Consistent marginals for the spin-½ Heisenberg comb

Each cell n ∈ ℤ has spins aₙ and bₙ of length ½ (ħ = 1), and

H = Σₙ [aₙ·aₙ₊₁ + 1.5 aₙ·bₙ].

Bound the ground-state energy per cell, e, by requiring a cluster's density matrix to look translation invariant.

Gaps and percentages come from the printed, rounded numbers, unless stated otherwise.

On the consecutive sites b₁, a₂, b₂, a₃, b₃, a₄ (written b₁…a₄), sharing each term equally among its copies gives

K = (1/2) (a₂·a₃ + a₃·a₄) + (3/4) (a₂·b₂ + a₃·b₃),

whose translates add up to H. The sectors of K begin at −1.2413 for total spin 0 (5 multiplets), −1.2413 for 1 (9), −0.614 for 2 (5) and 0.625 for 3 (1). So e ≥ −1.2413 (bounds are verified and rounded outwards). Averaged over translations, the true state has the same reduced density matrix (marginal) on b₁…a₃ and b₂…a₄, and minimizing ⟨K⟩ under that condition raises the bound to −1.2018. To see what matters, each row below requires one more operator to have the same mean on all its copies in the cluster. Each was picked for its gain and simplicity, from up to 13 tried at that step.

operator | copies' means in the previous optimal density matrix | e ≥ | part of the full gain so far
bₙ·aₙ₊₁ | −0.03, 0.13, 0.22 | −1.2019 | 99.7%

The multipliers of these conditions add terms that cancel between translates. Rounded, they give the certificate

K′ = 0.5 a₂·a₃ + 0.5 a₃·a₄ + 0.75 a₂·b₂ + 0.75 a₃·b₃ − 0.4 b₁·a₂ + 0.4 b₃·a₄.

The sectors of K′ begin at −1.191 for total spin 0, −1.2021 for 1, −0.597 for 2 and 0.625 for 3. So e ≥ −1.2021. The last row's −1.2019 uses the multipliers before rounding, and the full −1.2018 uses all the conditions, in separate certificates.

On a₁…a₄, equal shares give −1.2264, and equal marginals on a₁…a₃ and a₂…a₄ give −1.1988.

operator | copies' means in the previous optimal density matrix | e ≥ | part of the full gain so far | lost if only this row is dropped (from unrounded values)
(aₙ·bₙ)(aₙ₊₁·bₙ₊₁) | 0.53, 0.44 | −1.2022 | 88% | 50%
bₙ·aₙ₊₁ | 0.115, 0.152, 0.141 | −1.2005 | 94% | 7%
(bₙ·aₙ₊₂)(aₙ₊₁·bₙ₊₁) | 0.028, 0.059 | −1.1998 | 96% | 3%
aₙ·aₙ₊₂ | 0.070, 0.063 | −1.1992 | 99% | 2%

Rounded, the multipliers of these conditions give

K″ = 0.35 a₁·a₂ + 0.3 a₂·a₃ + 0.35 a₃·a₄ + 0.5 a₁·b₁ + 0.5 a₂·b₂ + 0.5 a₃·b₃ + 0.65 (a₁·b₁)(a₂·b₂) − 0.65 (a₂·b₂)(a₃·b₃) − 0.1 b₁·a₂ + 0.05 b₂·a₃ + 0.05 b₃·a₄ − 0.15 (b₁·a₃)(a₂·b₂) + 0.15 (b₂·a₄)(a₃·b₃) + 0.1 a₁·a₃ − 0.1 a₂·a₄.

The sectors of K″ begin at −1.19944 for total spin ½, −1.19919 for 3/2, −0.248 for 5/2 and 0.625 for 7/2. So e ≥ −1.1995. The last row's −1.1992 uses the multipliers before rounding, and the full −1.1988 uses all the conditions, in separate certificates.

Matrix-product states of bond dimension χ give e ≤ −1.150 (χ = 2), −1.1948 (χ = 4) and −1.19620 (χ = 8 to 32). The best product state found has −0.62500, so the correlation energy is about 0.57120. The table's three lower bounds impose no condition, equal means for the terms of H, and equal marginals. The gap from the third to −1.19620 is given relative to the correlation energy.

best cluster tried of each length | states | no condition | terms of H | marginals | gap | time
a₁b₁a₂ | 8 | −1.287 | −1.287 | −1.287 | 16% | 0.02 s
a₁…b₂ | 16 | −1.287 | −1.287 | −1.287 | 16% | 0.04 s
a₁…a₃ | 32 | −1.2413 | −1.209 | −1.209 | 2.2% | 0.05 s
b₁…a₄ | 64 | −1.2413 | −1.209 | −1.2018 | 0.98% | 0.04 s
a₁…a₄ | 128 | −1.2264 | −1.2001 | −1.1988 | 0.46% | 0.08 s
a₁…b₄ | 256 | −1.224 | −1.2001 | −1.1988 | 0.46% | 0.1 s
a₁…a₅ | 512 | −1.219 | −1.1977 | −1.19679 | 0.10% | 0.2 s
b₁…a₆ | 1024 | −1.219 | −1.1977 | −1.19641 | 0.037% | 0.7 s
a₁…a₆ | 2048 | −1.215 | −1.19702 | −1.19637 | 0.030% | 6 s

Hence −1.19637 ≤ e ≤ −1.19620. The lower bound comes from the marginals on a₁…a₆, by a separate certificate that is not printed. On a₁…a₆, operators outside H close 79% of the gap left at −1.19702.

uncertified mean | optimum on 6 spins | on 11 | trial state
aₙ·aₙ₊₁ | −0.166 | −0.149 | −0.148
aₙ·bₙ | −0.691 | −0.698 | −0.699
bₙ·aₙ₊₁ | 0.134 | 0.124 | 0.123

The optimum has entropy 1.58 bits on b₁…a₄ but 1.99 on b₁…a₃, a drop that no translation-invariant state can have. On a₁…a₆ the drop is 0.21 bits.

With coefficient g on O = aₙ·bₙ, equal marginals within a₁…a₅ and freshly optimized trial states with χ ≤ 16 give:

g | e ≥ | e ≤ | product state | gap | ⟨O⟩ at the optimum | in the trial state
0.375 | −0.541 | −0.528 | −0.344 | 7.1% | −0.349 | −0.367
0.75 | −0.7130 | −0.7079 | −0.4375 | 1.9% | −0.553 | −0.568
1.5 | −1.19679 | −1.19620 | −0.62500 | 0.10% | −0.697 | −0.699
2.25 | −1.73354 | −1.73342 | −0.81250 | 0.013% | −0.728 | −0.728
3 | −2.283761 | −2.283723 | −1.000000 | 0.0030% | −0.738 | −0.738